Raising a 2-RDM bound without knowing the answer: the valence electrons of BeO⁻ at 3.00 Å

BeO⁻, with its nuclei 3.00 Å apart along z. We keep 9 electrons in 8 localized ROHF/cc-pVTZ orbitals of the doublet, and freeze the other 4. Filled in the mean field: 1 = s(O), 2 = s(Be), 3 = px(O), 4 = py(O). Half filled: 5 = pz(O). Empty: 6 = px(Be), 7 = py(Be), 8 = pz(Be).

H = Σ h_pq E_pq + ½ Σ (pq|rs)(E_pq E_rs − δ_qr E_ps), where E_pq = a_p†a_q + b_p†b_q, and a and b annihilate up and down electrons. Our bounds are for this finite model, defined by these rounded integrals, with h_pq = h_qp, (pq|rs) = (qp|rs) = (rs|pq) and all others zero. Repulsion integrals under 4 were replaced by their mean field. All energies are in millihartree.
h11 = −5110, h22 = −1605, h33 = −4285, h44 = −4285, h55 = −4355, h66 = −1539, h77 = −1539, h88 = −1817, h12 = −51, h15 = 10, h18 = 194, h25 = 164, h28 = −230, h36 = 261, h47 = 261, h58 = −444
(11|11) = 770, (11|22) = 160, (11|33) = 710, (11|44) = 710, (11|55) = 720, (11|66) = 172, (11|77) = 172, (11|88) = 224, (22|22) = 338, (22|33) = 159, (22|44) = 159, (22|55) = 167, (22|66) = 334, (22|77) = 334, (22|88) = 327, (33|33) = 705, (33|44) = 637, (33|55) = 645, (33|66) = 172, (33|77) = 170, (33|88) = 217, (44|44) = 705, (44|55) = 645, (44|66) = 170, (44|77) = 172, (44|88) = 217, (55|55) = 726, (55|66) = 178, (55|77) = 178, (55|88) = 232, (66|66) = 362, (66|77) = 324, (66|88) = 324, (77|77) = 362, (77|88) = 324, (88|88) = 367
(13|13) = 142, (14|14) = 142, (15|15) = 144, (18|18) = 8, (26|26) = 71, (27|27) = 71, (28|28) = 63, (34|34) = 34, (35|35) = 35, (36|36) = 6, (45|45) = 35, (47|47) = 6, (58|58) = 24, (67|67) = 19, (68|68) = 21, (78|78) = 21
(11|12) = 5, (11|15) = 4, (11|18) = −39, (11|25) = −27, (11|28) = 34, (11|36) = −52, (11|47) = −52, (11|58) = 95, (22|15) = −18, (22|25) = 9, (22|28) = −11, (22|36) = 10, (22|47) = 10, (22|58) = −23, (33|12) = 5, (33|15) = 4, (33|18) = −34, (33|25) = −24, (33|28) = 33, (33|36) = −51, (33|47) = −45, (33|58) = 82, (44|12) = 5, (44|15) = 4, (44|18) = −34, (44|25) = −24, (44|28) = 33, (44|36) = −45, (44|47) = −51, (44|58) = 82, (55|12) = 5, (55|15) = 7, (55|18) = −33, (55|25) = −27, (55|28) = 36, (55|36) = −45, (55|47) = −45, (55|58) = 94, (66|15) = −18, (66|25) = 6, (66|28) = 9, (66|36) = 11, (66|47) = 9, (66|58) = −21, (77|15) = −18, (77|25) = 6, (77|28) = 9, (77|36) = 9, (77|47) = 11, (77|58) = −21, (88|15) = −30, (88|28) = 24, (88|36) = 6, (88|47) = 6, (88|58) = −20
(12|15) = −5, (13|16) = −14, (13|26) = 5, (13|38) = −7, (13|68) = 5, (14|17) = −14, (14|27) = 5, (14|48) = −7, (14|78) = 5, (15|18) = 26, (15|28) = −8, (18|58) = −8, (23|26) = 5, (24|27) = 5, (25|28) = −11, (25|58) = −4, (26|68) = 10, (27|78) = 10, (35|38) = 6, (36|47) = 5, (36|58) = −10, (45|48) = 6, (47|58) = −10

We want a good lower bound on the energy E of the lowest doublet, and will compare with a trial state only at the end. The variational 2-RDM (two-electron reduced density matrix) lower bound, or bootstrap, is a semidefinite program. Its unknowns are the one- and two-body moments (expectation values), and it minimizes ⟨H⟩ under conditions that the true state meets. The moments that it finds, the minimizer, need not be those of any state. They can be taken real, and averaged over spin rotations and the changes of orbitals' signs that leave H unchanged. For an open shell, averaging over rotations makes the program smaller but the bound weaker. We start with the sum rules ⟨N⟩ = 9, ⟨E_pq N⟩ = 9⟨E_pq⟩ and ⟨S²⟩ = ¾, and with ⟨O†O⟩ ≥ 0 for every O that removes two electrons (the P condition), adds two (Q) or moves one (G). At each step we try further conditions, going on to larger ones, up to a limit, if none gains much. We shortlist them by their results, and from that list keep the cheapest that gains at least three quarters as much as the best.

For orbital 1, say, α1 = a1†a1, β1 = b1†b1, α1′ = 1 − α1, n1 = E11, m1 = 2 − n1, q1 = n1 − 1, S1 is its spin, and z1 and s1 project on zero and single occupation. Numbers are computed in floating point unless they are called proved. Proved bounds are rounded outwards. Unproved energies and gains can be off by 1 in their last digit, as we round them so that they add up. Working uses the printed numbers, an expectation value given without working uses the unrounded moments, and a 0 may be a small number rounded.

Step 1. P, Q and G give −18829.071. We show a few of the moments, rounded, in units of 10⁻⁴.
moment | meaning | minimizer
q5 | excess electrons in pz(O) | 5874
m3 | holes in px(O) | 3810
m4 | holes in py(O) | 3810
m3q5 | holes in px(O) times excess electrons in pz(O) | 3226
m4q5 | holes in py(O) times excess electrons in pz(O) | 3226
m2n6 | holes in s(Be) times electrons in px(Be) | 2000
S5·S8 | spin correlation of pz(O) and pz(Be) | −820
S3·S6 | spin correlation of px(O) and px(Be) | −249
S4·S7 | spin correlation of py(O) and py(Be) | −249
E62² | a pair from s(Be) to px(Be) | −3934
E72² | a pair from s(Be) to py(Be) | −3934
E82² | a pair from s(Be) to pz(Be) | −3380

Erdahl's T1 condition is ⟨O†O + OO†⟩ ≥ 0 for any sum O of products of three annihilators. The three-body terms cancel. T2 is like T1, but for products of a creator followed by two annihilators. The negative eigenvalues of the whole T1 matrix, over spin orbitals, add up to −3527 in those units, with most weight on products of the orbitals 258 (29%), 228 (10%), 226 (5%) and 227 (5%). Those of T2 add up to −18064, led by 8†58 (8%), 6†58 (4%), 7†58 (4%) and 2†25 (3%).

To find the numbered tests, we scan thousands of simple inequalities at the minimizer, and pick a few that it breaks, favouring short ones with a large estimated gain.

(1) X = m3 + m4 − q5, or 5 less the electrons in px(O), py(O) and pz(O), takes integer values, so X² ≥ X.
⟨X⟩ = ⟨m3 + m4 − q5⟩ = 3810 + 3810 − 5874 = 1746
⟨X²⟩ = ⟨1 + m3 + m4 + 2 z3 + 2 z4 − s5 + 2 m3m4 − 2 m3q5 − 2 m4q5⟩ = 10000 + 3810 + 3810 + 2(9) + 2(9) − 3921 + 2(74) − 2(3226) − 2(3226) = 979
⟨½X(X − 1)⟩ = ½(979) − ½(1746) = −383.5, which is impossible.

(2) The spin of pz(Be) can't pair fully with py(O) and pz(O) at once. They have spin j ≤ 1, and its product with a spin ½ is at least −(j + 1)/2. So S8·(S4 + S5) ≥ −s8.
⟨s8 + S4·S8 + S5·S8⟩ = 582 + (−136) + (−820) = −374, which is impossible.

(3) X = α5 + α8 − β8 takes integer values, so X(X − 1) ≥ 0.
⟨½X(X − 1)⟩ = ⟨β8 + α5α8 − α5β8 − α8β8⟩ = 726 + 33 − 580 − 435 = −256, which is impossible.

T2′ extends T2 by letting each of its two squares add its own single annihilators, on any of the same orbitals, to O. Braces limit O to some orbitals. Three sets in braces give the orbitals for each of O's three factors. Doublet or quartet limits O to that spin. We can ask that a few orbitals have a positive reduced density matrix, with only the electron numbers and spins that the other orbitals can complete. Its higher moments are new unknowns, shared with any other condition on those orbitals.
A condition's cost is its number of Lagrange multipliers: one for an equation or inequality, and r(r + 1)/2 for each spin block with r rows, which makes 6304 for P, Q and G. Its least eigenvalue is that of its matrix at the current minimizer, in the moments' units, with a row for each distinct product of operators. Its gain is the rise in the bound when we add it and solve again. A density matrix has a row for each allowed state. Higher moments are chosen to make the least eigenvalue as large as possible, even where kept conditions share them.
To search for good orbitals for a type of condition, we estimate the gains of many choices, solve with up to three of the most promising, and list the best. Other candidates may just take the orbitals of a numbered test. In all we solve with 15 conditions, and list 11.
condition | cost | least eigenvalue | gain
(3) alone | 1 | – | 0.578
(2) alone | 1 | – | 0.367
T1 on {2,5,8} | 37 | −178 | 0.207
(1) for every choice of orbitals | 56 | – | 2.370
(3) for every choice of orbitals | 56 | – | 0.621
T2′ on {5,8} | 81 | −262 | 0.583
density matrix of {3,4,5} | 105 | −3.4 | 2.370
T2 on {4,8}†{4,8}{5,8} | 126 | −271 | 0.643
T2′ on {2,8}†{8}{2,5,8} | 146 | −262 | 0.835
(2) for every choice of orbitals | 168 | – | 0.563
quartet T2 on {4,5,7,8} | 300 | −284 | 0.755
We keep (1) for every choice of orbitals, and the bound rises to −18826.701.

Step 2. From here on we mostly pick moments that have changed a lot, or that a test below depends on.
moment | meaning | last minimizer | minimizer
S2·S3 | spin correlation of s(Be) and px(O) | 112 | 190
S3·S6 | spin correlation of px(O) and px(Be) | −249 | −395
S4·S7 | spin correlation of py(O) and py(Be) | −249 | −395
S5·S8 | spin correlation of pz(O) and pz(Be) | −820 | −868
E85 | an electron from pz(O) to pz(Be) | −1416 | −1701

The negative eigenvalues of T1 add up to −5867, led by 258 (16%), 236 (9%), 247 (9%) and 256 (6%). Those of T2 add up to −25530, led by 8†58 (5%), 6†36 (3%), 7†47 (3%) and 6†58 (3%).

(4) The spin of py(O) can couple to py(Be) only while that holds one electron, and S4·S7 is −¾ in a singlet and ¼ in a triplet. So S4·S7 ≥ −¾ s7.
⟨¾ s7 + S4·S7⟩ = ¾(203) + (−395) ≈ −243, which is impossible.

(5) W = 2 S5·S8 + S4·S8 vanishes unless pz(Be) has an unpaired electron. If only orbital 5 has one too, W ≥ −3/2, and if only 4 has, W ≥ −¾. If both have, W is ¾ in the quartet and −¾ ± ½√3 in the doublets. So, rounding down, W ≥ −(13/8) s8.
⟨(13/8) s8 + 2 S5·S8 + S4·S8⟩ = (13/8)(685) + 2(−868) + (−121) ≈ −744, which is impossible.

(6) While s(Be) holds one electron, the other orbitals have spin 0 or 1, to make ½ in all. Then S2·S = ½(S² + S2² − (S − S2)²) is ¾ or −¼. So S2·S ≤ ¾ s2.
⟨S2·S⟩ = ⟨¾ s2 + S1·S2 + S2·S3 + S2·S4 + S2·S5 + S2·S6 + S2·S7 + S2·S8⟩ = ¾(266) + 0 + 190 + 190 + 5 + 33 + 33 + 21 = 671.5
⟨¾ s2 − S2·S⟩ = ¾(266) − 671.5 = −472, which is impossible.

We solve with 15 conditions, and list 10.
condition | cost | least eigenvalue | gain
(4) alone | 1 | – | 0.202
(5) alone | 1 | – | 0.757
(6) for every choice of orbitals | 8 | – | 0.595
density matrix of {4,7} | 15 | −41 | 0.271
T2′ on {5,8} | 81 | −239 | 0.816
density matrix of {4,5,8} | 105 | −16 | 1.236
T2′ on {6,8}†{5}{6,8} | 115 | −239 | 1.025
T2 on {7,8}†{4,5}{7,8} | 172 | −240 | 1.865
T1 on {2}{3,4,8}{5,6,7} | 216 | −244 | 1.289
T1 on {2,5,6,8} | 220 | −190 | 0.636
We keep T2 on {7,8}†{4,5}{7,8}, and the bound rises to −18824.836.

Step 3.
moment | meaning | last minimizer | minimizer
m3 | holes in px(O) | 3787 | 4453
n6 | electrons in px(Be) | 1124 | 1083
S2·S3 | spin correlation of s(Be) and px(O) | 190 | 33
S3·S6 | spin correlation of px(O) and px(Be) | −395 | −474
E63 | an electron from px(O) to px(Be) | 701 | 599

The negative eigenvalues of T1 add up to −4818, led by 236 (26%), 258 (7%), 558 (7%) and 256 (6%). Those of T2 add up to −19663, led by 6†36 (6%), 7†36 (5%), 6†56 (4%) and 6†58 (4%).

(7) The spin of px(O) can couple to px(Be) only while that holds one electron. So S3·S6 ≥ −¾ s6.
⟨¾ s6 + S3·S6⟩ = ¾(152) + (−474) = −360, which is impossible.

We solve with 12 conditions, and list 7.
condition | cost | least eigenvalue | gain
density matrix of {3,6} | 15 | −60 | 0.917
T1 on {2}{3,4,8}{5,6,7} | 216 | −237 | 0.599
T1 on {2,8}{3,5}{5,6,8} | 246 | −238 | 0.463
quartet T2 on {3,5,6,8} | 300 | −248 | 1.474
T2′ on {3,6,7}†{3,4}{6,7} | 606 | −304 | 1.417
T2 on {3,6,7}†{6,7}{3,4,8} | 837 | −303 | 1.502
T1 on {2,5,6,7,8} | 875 | −200 | 0.913
We keep quartet T2 on {3,5,6,8}, and the bound rises to −18823.362.

Step 4.
moment | meaning | last minimizer | minimizer
m3 | holes in px(O) | 4453 | 2268
m4 | holes in py(O) | 3260 | 5275
S2·S5 | spin correlation of s(Be) and pz(O) | −108 | −301
S3·S8 | spin correlation of px(O) and pz(Be) | −154 | −66
E63E58 | electrons from px(O) to px(Be) and from pz(Be) to pz(O) | −1547 | −1172

The negative eigenvalues of T1 add up to −3308, led by 247 (9%), 258 (9%), 236 (9%) and 558 (6%). Those of T2 add up to −14088, led by 2†25 (6%), 6†47 (4%), 7†36 (4%) and 8†58 (3%).

(8) W = S2·S5 − S2·S7 vanishes unless s(Be) has an unpaired electron. If only orbital 5 has one too, W ≥ −¾, and if only 7 has, W ≥ −¼. If both have, W is 0 in the quartet and ±½√3 in the doublets. So, rounding down, W ≥ −⅞ s2.
⟨⅞ s2 + S2·S5 − S2·S7⟩ = ⅞(266) + (−301) − 50 ≈ −118, which is impossible.

(9) Let T = S3 + S6, the spin of px(O) and px(Be), and R = S − T. They must couple to spin ½, so T·S = ½(S² + T² − R²) is 0 if T² = 0, and otherwise has these ranges: T² = ¾, −¼ to ¾; T² = 2, −½ to 1. So T² − T·S ≥ 0.
⟨T·R⟩ = ⟨S1·S3 + S2·S3 + S3·S4 + S3·S5 + S3·S7 + S3·S8 + S1·S6 + S2·S6 + S4·S6 + S5·S6 + S6·S7 + S6·S8⟩ = 0 + (−50) + 1 + 135 + 15 + (−66) + 0 + 51 + 11 + 25 + 70 + 47 = 239
With T·S = T² + T·R, ⟨T² − T·S⟩ = ⟨−T·R⟩ = −239, which is impossible.

We solve with 20 conditions, and list 12. From a long list like this one we also drop some at random, but never the best of all.
condition | cost | least eigenvalue | gain
(9) alone | 1 | – | 0.109
(9) for every choice of orbitals | 28 | – | 0.156
density matrix of {2,5,7} | 105 | −7.4 | 0.128
(8) for every choice of orbitals | 336 | – | 0.071
T1 on {7,8}{2,4,5}{2,4,5,8} | 423 | −99 | 0.280
T2′ on {2,5,8} | 606 | −199 | 0.422
T2 on {3,6,7}†{6,7}{3,4,8} | 837 | −218 | 0.691
density matrix of {2,6,7,8} | 944 | −2.7 | 2.764
quartet T2 on {2,3,4,6,7} | 1275 | −109 | 0.492
T2′ on {5,6,7}†{6,7}{2,3,4} | 1347 | −223 | 0.699
T1 on {2,4,5,6,7,8} | 2695 | −171 | 1.224
T2 on {6,7}†{3,4,6,7}{2,5,6,7,8} | 3223 | −221 | 0.820
We keep the density matrix of {2,6,7,8}, and the bound rises to −18820.598.

Step 5.
moment | meaning | last minimizer | minimizer
m3 | holes in px(O) | 2268 | 2912
m4 | holes in py(O) | 5275 | 4555
m2m3 | holes in s(Be) times holes in px(O) | 1032 | 817
m3q5 | holes in px(O) times excess electrons in pz(O) | 1671 | 2359
E52E82 | electrons from s(Be) to pz(O) and from s(Be) to pz(Be) | 55 | 257

The negative eigenvalues of T1 add up to −3219, led by 247 (12%), 236 (11%), 558 (8%) and 258 (6%). Those of T2 add up to −10079, led by 2†25 (7%), 6†47 (3%), 7†36 (3%) and 2†28 (3%).

(10) X = α5 + β6 + α8 − α2′ − β3′ takes integer values, so X(X − 1) ≥ 0.
⟨½X(X − 1)⟩ = ⟨α2′ + β3′ + α2′β3′ − α2′α5 − α2′β6 − α2′α8 − β3′α5 − β3′β6 − β3′α8 + α5β6 + α5α8 + β6α8⟩ = 1202 + 1456 + 195 − 961 − 459 − 367 − 1360 − 384 − 45 + 437 + 83 + 44 = −159, which is impossible.

(11) This tests the spins and occupations of s(Be), px(O) and px(Be) with the T1 operators u = b2a3a6 and v = a2a3b6, writing (u,v) for ⟨u†v + vu†⟩.
(u,u) = ⟨β2α3α6 + β2′α3′α6′⟩ = ⟨α6 + β2′α3′ − β2′α6 − α3′α6⟩ = 585 + 195 − 459 − 384 = −63, which is already impossible
(v,v) = ⟨α2α3β6 + α2′α3′β6′⟩ = ⟨β6 + α2′α3′ − α2′β6 − α3′β6⟩ = 585 + 214 − 459 − 165 = 175
(u,v) = ⟨−a2†b6†b2a6⟩ = 39
For O = 4u − v, (O,O) = 16(−63) + 175 − 8(39) = −1145, which is impossible.

We solve with 14 conditions, and list 10.
condition | cost | least eigenvalue | gain
(10) alone | 1 | – | 0.139
T1 on {2}{3}{6} | 4 | −93 | 0.038
(11) for every choice of orbitals | 336 | – | 0.210
T1 on {2,4,5,7,8} | 875 | −148 | 0.420
quartet T2 on {2,4,5,7,8} | 1275 | −201 | 0.959
density matrices of {1,2,5,8} and {3,4,6,7} | 1888 | −4.0 | 4.923
T2′ on {1,2,5,8} | 2928 | −185 | 0.747
T1 on {2,3,4,5,6,7,8} | 6958 | −162 | 1.385
T2′ on {2,6,7}†{5,6,7,8}{2,3,4,5,6,7,8} | 10530 | −151 | 1.374
quartet T2 on {2,3,4,5,6,7,8} | 10878 | −214 | 2.058
We keep the density matrices of {1,2,5,8} and {3,4,6,7}, and the bound rises to −18815.675.

We stop here, at our limit of five steps.

How much is still missing? The bound has risen by 13.396, while the sum of T2's negative eigenvalues, in units of 10⁻³, has gone from −1806 to −363. But that sum can't see what T2 itself misses, so a small one doesn't mean a small gap. To know, we need an upper bound.
A configuration lists the number of electrons in each orbital. The upper bound comes from a trial state, here an equal mixture of the two degenerate lowest doublet eigenvectors, at −18803.579. Its main configurations, with their weights rounded down, are 22212000 44.8%, 22122000 44.8%, 20122200 1.6%, 20212020 1.6%, 20212200 1.6%, 20122020 1.6%. So the gap was 25.492 and is now 12.096, with 53% of it closed.

These five additions cost 3360. Leaving out each addition in turn would lose 0.000, 0.001, 0.012, 2.888 and 4.923. So (1) for every choice of orbitals could now be dropped. For comparison, P, Q and G would leave 23.027 with all of T1 at a cost of 15792, or 11.245 with all of T2′ at a cost of 164856.

For the member of the multiplet with Sz = S, which S₊ annihilates, instead of the average over rotations, P, Q and G alone would cost 18200 and leave an energy gap of 20.491.

For the conditions that we kept, the Lagrange multipliers write H as a constant plus terms with nonnegative expectation values (a sum-of-squares certificate, too long to print). Rounding them and the trial state, checking in exact arithmetic and rounding the result outwards proves −18815.676 ≤ E ≤ −18803.578.
Evaluating the certificate in the trial state shows where the remaining gap is, rounded so as to add up: 0.198 in P, 0.849 in Q, 9.263 in G, 0.004 in T2 on {7,8}†{4,5}{7,8}, 0.064 in quartet T2 on {3,5,6,8}, 0.584 in the density matrix of {2,6,7,8} and 1.134 in the density matrices of {1,2,5,8} and {3,4,6,7}. The other condition has under 0.001.